H beside a point charge of −0.25 at a separation of 2: finding a lower bound with a short, complete proof

An electron moves around two fixed point charges on the z axis: A, of charge 1, at z = −1, and B, of charge −0.25, at z = 1. Its distances are a from A and b from B. E is the ground-state energy. In atomic units, without the constant Coulomb energy between A and B,
  H = −∇²/2 + V, with V = 1/(4b) − 1/a.
A large variational calculation gives a computed E, which guides the searches but is not used in the proofs. The task is to prove a lower bound without a basis set, and to find an upper bound.

Use the prolate spheroidal coordinates λ = (a + b)/2 and μ = (a − b)/2, and let p = λ² − μ², so that λ ≥ 1, −1 ≤ μ ≤ 1 and V = 5μ/(4p) − 3λ/(4p). The lowest state is unique and has no nodes, so it is a function of λ and μ. With Δ = ∇²,
  |∇λ|² = (λ² − 1)/p, |∇μ|² = (1 − μ²)/p, ∇λ·∇μ = 0, Δλ = 2λ/p, Δμ = −2μ/p.

The local energy of φ = exp(−S) is
  W = Hφ/φ = V + ΔS/2 − |∇S|²/2.
For any state ψ of this form, integration by parts gives ⟨ψ|H − W|ψ⟩ = ∫|∇ψ − ψ∇φ/φ|²/2 ≥ 0, so E ≥ inf W (Barta's inequality). Here S must be finite inside the region. It may have cusps, but no kink across a surface, which would add a delta function to W. To be checked by hand, the proof must be short, so allow at most 15 terms in the numerator of W minus a constant, as one fraction in λ and μ. Limits are for ε → 0⁺. Proved bounds are rounded outwards, the window comes from the printed bounds, and its percentage is rounded up.

A beam search adds simple terms to S one at a time, within that limit, with constants sized from the variational calculation. At each step it keeps up to three forms of S, judged by their gap to the computed E and the length of the numerator, and in all it tries about 35. The steps below retrace the winning form, and show in hindsight that all but the last fall short of the final bound. Each new term is compared with others that are picked afterwards, from those that do clearly worse, or from the best few of those that are too long for the search.

Start with S = αλ + βμ, for which
  W = −α²(λ² − 1)/(2p) − β²(1 − μ²)/(2p) + (4α − 3)λ/(4p) + (5 − 4β)μ/(4p).
A search over simple configurations finds a few that bound inf W from above.
  At λ = 1, μ = ε − 1 (at A), εW tends to C₁ = α/2 + β/2 − 1, which must not be negative.
  At λ = 1/ε + 1, μ = −1 (far away, on the axis, on the side of A), W tends to W₁ = −α²/2.
  At λ = 1, μ = −0.5 (between A and B, 0.50 from A), W is W₂ = −β²/2 + 4α/3 + 2β/3 − 11/6.
So inf W ≤ 2W₁/3 + W₂/3 + C₁/4 = −α²/3 − β²/6 + 41α/72 + 25β/72 − 31/36 = −1007/2304 − (48α − 41)²/6912 − (24β − 25)²/3456. Whatever the coefficients, that is at most −0.437.

Some candidates for a term γf, with all the coefficients optimized (computed):
  f | terms in the numerator | best γ | inf W
  1/(3 − μ) | 17 | 1.8 | −0.430
  μ²/λ | 13 | 0.023 | −0.441
  ln(1 + λ) | 8 | 0.15 | −0.398
  λμ² | 11 | no gain (meaning under about 1% of what is left to gain)
  ln(2 − μ²) | 13 | −0.019 | −0.439
  μ²/(0.5 + μ²) | 21 | −0.019 | −0.440
  μ/(1 + λ) | 14 | 0.33 | −0.416
The winning form has f = ln(1 + λ), for which Δf = 1/(λ² − μ²), so that S = αλ + βμ + γ ln(1 + λ).
The optimum has α ≈ 0.892, β ≈ 1.05 and γ ≈ 0.155. To leave room to round the coefficients, aim for E ≥ −0.399.

Round the coefficients to fractions one at a time, optimizing the rest again. Repeat with larger denominators, and keep the shortest proof found. With S = 0.89λ + 1.052μ + 0.156 ln(1 + λ),
  p(V + 0.399) = 0.399λ² − 0.75λ + 1.25μ − 0.399μ²
  pΔS/2 = 0.89λ + 0.156λ/(1 + λ) − 0.078(λ² − 1)/(1 + λ)² − 1.052μ
  p|∇S|²/2 = 0.5(0.89 + 0.156/(1 + λ))²(λ² − 1) + 0.553352(1 − μ²)
The variables separate, as p(W + 0.399) = F + G with
  F = 0.14λ + 0.399λ² + 0.156λ/(1 + λ) − 0.078(λ² − 1)/(1 + λ)² − 0.5(0.89 + 0.156/(1 + λ))²(λ² − 1)
  G = −0.553352 + 0.198μ + 0.154352μ²
Numerically, F is lowest near λ = 1.00, at 0.61700, and G near μ = −0.64, at −0.61685. As p > 0, it is enough to prove F ≥ 0.6169 and G ≥ −0.6169.
Clearing the denominators of F,
  N = 500000(1 + λ)(F − 0.6169) = 4079 − 7509λ + 2055λ² + 1475λ³
Put λ = 1 + w, with w ≥ 0. Then
  N = 100 + 1026w + 6480w² + 1475w³
Clearing the denominators of G,
  M = 250000(0.6169 + G) = 15887 + 49500μ + 38588μ²
Put μ = 2v − 1, with 0 ≤ v ≤ 1. Then
  M = 4975 − 55352v + 154352v²
    Its terms come closest to cancelling near v = 0.18, so try simple squares, including some that are small there, and choose among them by linear programming:
    = 1064(2 − 11v)² + 2134(1 − 6v)²/3 + 23/3
In the final forms, every term is a product of squares and of factors that are nonnegative in the allowed ranges, so W ≥ −0.399 everywhere, and E ≥ −0.399.

For an upper bound, try ψ = P exp(−S), with S = αλ and P a polynomial. With the parameters optimized (computed), a constant polynomial gives −0.2221. Add up to three more terms, one at a time, for as long as each closes at least 5% of the gap to the computed E and leaves the working short.
For the first of them, 10 candidates are tried. The best, and a few of those that do clearly worse, would give:
  μ: −0.3618
  μ²: −0.2225
  μ⁴: −0.2224
  λ: −0.2221
Keep μ.
The other nine are tried for the next term, and are listed in the same way:
  μ²: −0.3846
  λμ: −0.3618
  λ³: −0.3618
  λ²: −0.3618
Keep μ².
The other eight are tried for the next term, and are listed in the same way:
  λ²: −0.3846
  μ³: −0.3859
  λ²μ²: −0.3846
Keep μ³.

Take S = 12λ/13 and P = 40 − 46μ + 25μ² − 8μ³. By the variational principle E ≤ ⟨WP² + |∇P|²/2⟩/⟨P²⟩, where ⟨X⟩ is the mean of X with weight exp(−2S). Here
  W = V + ΔS/2 − |∇S|²/2 = (288 + 117λ + 845μ − 288λ²)/(676p)
  P² = 1600 − 3680μ + 4116μ² − 2940μ³ + 1361μ⁴ − 400μ⁵ + 64μ⁶
  |∇P|²/2 = 2(529 − 1150μ + 648μ² + 550μ³ − 1033μ⁴ + 600μ⁵ − 144μ⁶)/p
The volume element is proportional to λ² − μ², with μ from −1 to 1 and λ from 1 to ∞. Every integrand is then a polynomial times exp(−kλ), and the integrals Aₙ of λⁿ exp(−kλ) obey Aₙ = A₀ + nAₙ₋₁/k.
With the exact means, ⟨P²⟩ ≈ 3050.7 and ⟨WP² + |∇P|²/2⟩ ≈ −1177.2, which proves E ≤ −0.3858.

Together, −0.399 ≤ E ≤ −0.3858, a window of 0.0132. The continuum starts at 0, so the state is bound, and the window is at most 3.5% of its binding energy.